8 repelling beads joined by 9 springs

Classical beads a to h move in three dimensions. Each of the springs ab, bc, bf, bh, cd, cf, de, df, dg has the energy r²/2, and each of the 28 pairs of beads adds 1/r, r being their distance. Springs can cross. Enclose the lowest energy E₀.

Bounds are rounded outwards (lower ones down, upper ones up), the best c down, and energies in other dimensions up. Unless stated otherwise, gaps come from the printed bounds.

For any w > 0, 1/r ≥ m(w) − wr²/2 with m = (3/2)w^(1/3), and equality at w = 1/r³. Giving each pair a weight w leaves Σ m(w) plus a quadratic form in the positions, with the matrix Ω = L − L(w), where L is the springs' graph Laplacian and L(w) that of the weights. So Ω ⪰ 0 proves E₀ ≥ Σ m(w).

Equal weights. The degrees are 1, 4, 3, 4, 1, 3, 1, 1, and det(λ − L) = λ(λ − 1)²(λ − 4)(λ² − 5λ + 2)(λ² − 7λ + 8). Its lowest nonzero root, 0.4384, must cover the eigenvalue 8w of L(w), so w = 0.0548 and E₀ ≥ 15.95.

Paths. There are 9, 11, 4, 4 pairs at graph distances D = 1, 2, 3, 4. Try w = c/D³. By Cauchy–Schwarz a pair's r² is at most D times the sum of r² along a shortest path, so it loads each spring there by c/D², shared equally among such paths. The loads, divided by c, are
ab bh de dg: 1 + 3/4 + 1/9 + 2/16 = 1.9861
bc bf cd df: 1 + (5/2)/4 + 2/9 + 2/16 = 1.9722
cf: 1
Loads up to 1 keep Ω ⪰ 0, so c ≈ 0.5035. The unrounded c gives m ≈ 1.1933, 0.5967, 0.3978, 0.2983 and E₀ ≥ 20.08. Testing Ω directly allows c = 0.5342, for 20.48.

Free weights. E is convex in the Gram matrix of the beads, so its minimum in 7 dimensions is easy to find, and its unrounded distances give the best w, here rounded down.
pairs | D | r | w | m | r in 3D
ab bh de dg | 1 | 1.293 | 0.462 | 1.1596 | 1.29
bc bf cd df | 1 | 1.298 | 0.457 | 1.1554 | 1.30
cf | 1 | 0.895 | 1.39 | 1.6740 | 0.90
ac af ce cg ch ef fg fh | 2 | 2.370 | 0.0751 | 0.6329 | 2.37
ah eg | 2 | 1.803 | 0.17 | 0.8309 | 1.80
bd | 2 | 2.437 | 0.069 | 0.6152 | 2.44
ad be bg dh | 3 | 3.482 | 0.0236 | 0.4303 | 3.48
ae ag eh gh | 4 | 4.476 | 0.0111 | 0.3346 | 4.29–4.66
Ω has the diagonal 0.172, 2.046, 0.396, 2.046, 0.172, 0.396, 0.172, 0.172, and exact elimination finds only the positive pivots 0.172, 0.363, 0.101, 0.143, 0.002, 0.005, 0.0005. So E₀ ≥ 21.333. Weights of 14 digits (<0.01 s) give 21.3442, and with the best of 150 descents in 3D,
21.3442 ≤ E₀ ≤ 21.3465.

Relative to the upper bound, the gap is 25% with equal weights, 5.9% with paths, 4.1% with the best c and 0.011% with free weights. The relaxed optimum spans 4 dimensions (numerically), with Σx² = 21.4, 1.63, 1.63, 0.401 along its principal axes. The trial has Σx² = 21.4, 3.24, 0.401. Of the gap, from unrounded values, 0.1% is the quadratic form Ω, and the tangents lose 99.9%, led by the row of ae (99.3%). The best energies found in 1D (23.5524) and in 2D (21.3718) obey the same bound.